Rabi model with a Kerr term: sixth level of a sector

A doublet (σz = ±1, σ₊ = σ₋† = |↑⟩⟨↓|) couples to an untruncated oscillator a. In units of a's quantum,
H = a†a + σz + 0.2a†²a² + 0.8(a + a†)(σ₊ + σ₋).
Enclose the sixth-lowest eigenvalue E among the states that H connects to |0,↓⟩ (no quanta).

Bounds are rounded outwards (lower ones down, upper ones up). Gaps come from the printed numbers.

aσ₊ annihilates |0,↓⟩, and a†σ₊ and a†σ₋ alternately generate |0,↓⟩, |1,↑⟩, |2,↓⟩, |3,↑⟩, |4,↓⟩, …. In this chain d(n) = ⟨n|H|n⟩ and β(n) = ⟨n−1|H|n⟩², counting sites from 0.
|2j,↓⟩: d(2j) = 2j − 1 + 0.2(2j)(2j−1) = 0.8j² + 1.6j − 1, β(2j) = 0.64(2j).
|2j+1,↑⟩: d(2j+1) = (2j+1) + 1 + 0.2(2j+1)(2j) = 0.8j² + 2.4j + 2, β(2j+1) = 0.64(2j+1).
Thus d = −1, 2, 1.4, 5.2, 5.4, 10, 11, 16.4, … and β = 0, 0.64, 1.28, 1.92, 2.56, 3.2, 3.84, 4.48, ….

For any weight q > 0, a link can lower the energy by at most qψ(n)² + (β/q)ψ(n−1)², by a completed square. So H ≥ diag R, with R(n) = d(n) − q(n) − β(n+1)/q(n+1) and q(0) = 0. For the tail, q(2j) = 0.8(2j) and q(2j+1) = 0.8(2j+1) give
R(2j) = 0.8j² + 1.6j − 1 − 0.8(2j) − 0.8 = 0.8j² − 1.8,
R(2j+1) = 0.8j² + 2.4j + 2 − 0.8(2j+1) − 0.8 = 0.8j² + 0.8j + 0.4.
Beyond site 9, R(n) ≥ R(10) = 18.2 ≥ x = 8.786, so there the pivots of H − x, eliminated inwards by p(n) = d(n) − x − β(n+1)/p(n+1), are at least q(n). From q(10) = 8, rounding down:
p(9): 15.614 − 6.4/8 → 14.814
p(8): 9.414 − 5.76/14.814 → 9.025
p(7): 7.614 − 5.12/9.025 → 7.046
p(6): 2.214 − 4.48/7.046 → 1.578
p(5): 1.214 − 3.84/1.578 → −1.22
p(4): −3.386 + 3.2/1.22 → −0.764
p(3): −3.586 + 2.56/0.764 → −0.236
p(2): −7.386 + 1.92/0.236 → 0.749
p(1): −6.786 − 1.28/0.749 → −8.495
p(0): −9.786 + 0.64/8.495 → −9.711
With five negative pivots, Sylvester's law of inertia allows at most five levels below x, so E ≥ 8.786.

Cutting the chain after site 9 can only raise each level (Ritz). At x = 8.788, rounding up:
p(9): 15.612 → 15.612
p(8): 9.412 − 5.76/15.612 → 9.044
p(7): 7.612 − 5.12/9.044 → 7.046
p(6): 2.212 − 4.48/7.046 → 1.577
p(5): 1.212 − 3.84/1.577 → −1.223
p(4): −3.388 + 3.2/1.223 → −0.771
p(3): −3.588 + 2.56/0.771 → −0.267
p(2): −7.388 + 1.92/0.267 → −0.196
p(1): −6.788 + 1.28/0.196 → −0.257
p(0): −9.788 + 0.64/0.257 → −7.297
Six are negative, so E < 8.788.

Likewise, with more digits and enough sites to converge, for levels 1 to 7:
level | uncoupled | lower | upper
1 | −1 | −1.2383 | −1.2382
2 | 1.4 | 0.3509 | 0.3510
3 | 2 | 2.6625 | 2.6626
4 | 5.2 | 3.8203 | 3.8204
5 | 5.4 | 6.6031 | 6.6032
6 | 10 | 8.7874 | 8.7875
7 | 11 | 12.0959 | 12.0960
Levels 3 and 4 stay at least 1.15 apart.

Levels 5 to 7 have the mean spacing D ≈ 2.75. Each row is a separate certificate, whose pivots keep more digits than the worked ones.
last site kept | lower (pivots) | upper (chain cut there) | gap/D | time
5 | 5.40 (tail) | 10.67 | 1.9 | 4 ms
6 | 8.70 | 9.08 | 0.14 | 9 ms
7 | 8.777 | 8.810 | 0.012 | 6 ms
8 | 8.7862 | 8.7885 | 8.4e-4 | 5 ms
10 | 8.7874816 | 8.7874827 | 4.0e-7 | 8 ms
11 | 8.787482296 | 8.787482309 | 4.7e-9 | 6 ms
(tail): set by the least R further out.

The uncertified eigenvector's largest weights are 47% on |6,↓⟩, 31% on |5,↑⟩ and 14% on |4,↓⟩, with ⟨a†a⟩ ≈ 5.35 and ⟨σz⟩ ≈ −0.237.